Casimir bounds for spins 1/2 on a 7-site fragment of the triangular lattice

All 7 sites have spin s = 1/2. H = Σ J Sᵢ·Sⱼ over 10 bonds:
J = 1 on 1–3, 1–4, 2–3, 2–6, 3–4, 3–6, 3–7, 4–5, 4–7, 6–7
Bound E₀, the lowest of its 128 energies, by splitting H into solvable pieces.

Bounds are rounded outwards (lower ones down, upper ones up). Gaps, the slack and its shares come from the printed numbers.

If H is a sum of pieces, E₀ is at least the sum of their lowest eigenvalues. S(A) sums the spins on the sites A, so S(A)² = Σ s(s+1) + 2Σ Sᵢ·Sⱼ. Two such spins of sizes a and b, coupled to c (written a ⊗ b → c), have S(A)·S(B) = [c(c+1) − a(a+1) − b(b+1)]/2.

Minimizing each bond, E₀ ≥ −10×(1/2)×(1/2 + 1) = −7.5. That would need S₃·S(1,2,4,6,7) = −5×0.75 = −3.75, below its minimum −1.75.

A star is a site with some of its neighbours. A linear program shares the couplings among stars:
  S₃·S(1,2,6,7) ≥ −(1/2)×(2 + 1) = −1.5
  S₄·S(1,3,5,7) ≥ −(1/2)×(2 + 1) = −1.5
  S₆·S(2,7) ≥ −(1/2)×(1 + 1) = −1
So E₀ ≥ −1.5 − 1.5 − 1 = −4. No weights do better: ⟨Sᵢ·Sⱼ⟩ = −0.25 on 1–3, 2–3, 3–4, 3–6, 4–5, 4–7, 6–7; −0.75 on 1–4, 2–6, 3–7 obeys all such inequalities at this energy. But it makes S(1,3,4)² = 2.25 + 2×(−2×0.25 − 0.75) = −0.25, below its minimum 0.75.

Adding triangles:
  0.5 S(1,3,4)² ≥ 0.5×(1/2)×(3/2) = 0.375
  S₂·S(3,6) ≥ −(1/2)×(1 + 1) = −1
  0.5 S(3,6,7)² ≥ 0.5×(1/2)×(3/2) = 0.375
  S₄·S(5,7) ≥ −(1/2)×(1 + 1) = −1
Subtract the squares' s(s+1) terms, 3×0.75 = 2.25. So E₀ ≥ 0.375 − 1 + 0.375 − 1 − 2.25 = −3.5. Bicliques such as S(1,7)·S(3,4) gain nothing.

S(A)², S(B)² and S(A)·S(B) commute, so mixed pieces are solvable too, bonded or not:
  S₄·S(1,3,5,7) + 0.15 S(1,3,5,7)² is least at 1/2 ⊗ 1 → 1/2: (−1) + 0.15×2 = −0.7
  −0.3 S₅·S(1,3,7) + 0.1 S(1,3,7)² is least at 1/2 ⊗ 1/2 → 1: −0.3×0.25 + 0.1×0.75 = 0
  S₆·S(2,3,7) + 0.25 S(2,3,7)² is least at 1/2 ⊗ 1/2 → 0: (−0.75) + 0.25×0.75 = −0.5625
  0.25 S(1,2,3)² ≥ 0.25×(1/2)×(3/2) = 0.1875
  −0.5 S₁·S₂ ≥ −0.5×(1/2)×(1/2) = −0.125
  −0.5 S₁·S₇ ≥ −0.5×(1/2)×(1/2) = −0.125
  −0.5 S₂·S₇ ≥ −0.5×(1/2)×(1/2) = −0.125
Pairs in several pieces get their full J: 0.5 − 0.5 = 0 on 1–2, 2–7; 0.5 + 0.3 + 0.2 = 1 on 1–3, 3–7; 0.3 − 0.3 = 0 on 1–5, 3–5, 5–7; 0.3 + 0.2 − 0.5 = 0 on 1–7; 2×0.5 = 1 on 2–3. Subtract the squares' s(s+1) terms, 2.4×0.75 = 1.8. So E₀ ≥ −0.7 − 0.5625 + 0.1875 − 0.125 − 0.125 − 0.125 − 1.8 = −3.25.

Any state's mean energy bounds E₀ from above. A collinear state with 3, 4, 6 down frustrates 3–4, 3–6 and gives −8×0.25 + 2×0.25 = −1.5. In a coupled state Sᵢ acts as gᵢS(A) (projection theorem), with g = 1 at first. Joining A to B adds the energy K times the product S(A)·S(B), where K = Σ J gᵢgⱼ over the bonds between them:
  Align S(2,7) to 1: g = 1/2.
  S(2,7) with S₆, 1 ⊗ 1/2 → 1/2: product (0.75 − 2 − 0.75)/2 = −1, K = 2×1×(1/2) = 1, energy −1; g scales by (2 − 1)/0.75 = 4/3 and −1/3.
  S₁ with S(2,6,7), 1/2 ⊗ 1/2 → 1: product (2 − 0.75 − 0.75)/2 = 0.25, K = 0, energy 0; g scales by 1/2 and 1/2.
  S(1,2,6,7) with S₃, 1 ⊗ 1/2 → 1/2: product (0.75 − 2 − 0.75)/2 = −1, K = 1×(1/2) + 2×1×(1/3) + 1×(−1/6) = 1, energy −1; g scales by (2 − 1)/0.75 = 4/3 and −1/3.
  S(1,2,3,6,7) with S₅, 1/2 ⊗ 1/2 → 1: product (2 − 0.75 − 0.75)/2 = 0.25, K = 0, energy 0; g scales by 1/2 and 1/2.
  S(1,2,3,5,6,7) with S₄, 1 ⊗ 1/2 → 1/2: product (0.75 − 2 − 0.75)/2 = −1, K = 1×(1/3) + 1×(−1/6) + 1×(1/2) + 1×(2/9) = 8/9, energy −8/9.
So E₀ ≤ −2×1 − 8/9 = −26/9, with S = 1/2.

method | certified E₀ | relative gap to −2.9685
10 bonds | ≥ −7.5000 | 153%
+ 47 stars | ≥ −4.0000 | 35%
+ 4 triangles | ≥ −3.5000 | 18%
+ 3 bicliques | ≥ −3.5000 | 18%
7 pieces as above | ≥ −3.2500 | 9.5%
best mixed pieces found (<0.1 s) | ≥ −3.1030 | 4.5%
SDP, ⟨O†O⟩ ≥ 0 for O linear in the spins (21 moments, <0.1 s) | ≥ −4.5872 | 55%
SDP, O quadratic (126 moments, <0.1 s) | ≥ −2.9729 | 0.15%
collinear | ≤ −1.5000 | 49%
coupled | ≤ −2.8888 | 2.7%
diagonalization (blocks ≤ 14, <0.1 s) | −2.9686 to −2.9685 | 0

Uncertified ⟨Sᵢ·Sⱼ⟩ in the ground state (coupled state in brackets): −0.427 (−0.500) on 1–3, −0.322 (−0.333) on 1–4, −0.386 (−0.333) on 2–3, −0.518 (−0.500) on 2–6, 0.109 (0.167) on 3–4, 0.197 (0.167) on 3–6, −0.369 (−0.333) on 3–7, −0.551 (−0.500) on 4–5, −0.251 (−0.222) on 4–7, −0.451 (−0.500) on 6–7. The last split's slack, −2.9685 + 3.25 = 0.2815, divides among its pieces by how far their means in that state (from unrounded correlations) exceed their minima:
piece | mean | minimum | share
S₆·S(2,3,7) + 0.25 S(2,3,7)² | −0.471 | −0.5625 | 33%
0.25 S(1,2,3)² | 0.237 | 0.1875 | 18%
−0.5 S₁·S₂ | −0.081 | −0.125 | 16%
S₄·S(1,3,5,7) + 0.15 S(1,3,5,7)² | −0.663 | −0.7 | 13%
−0.5 S₁·S₇ | −0.097 | −0.125 | 10%
−0.3 S₅·S(1,3,7) + 0.1 S(1,3,7)² | 0.024 | 0 | 9%
−0.5 S₂·S₇ | −0.1168 | −0.125 | 3%
Rounding makes the shares total 102%.

Diagonalization finds S = 1/2 for the ground state. It puts other total spins, led by 3/2, above −2.1620, so at least 0.8065 higher.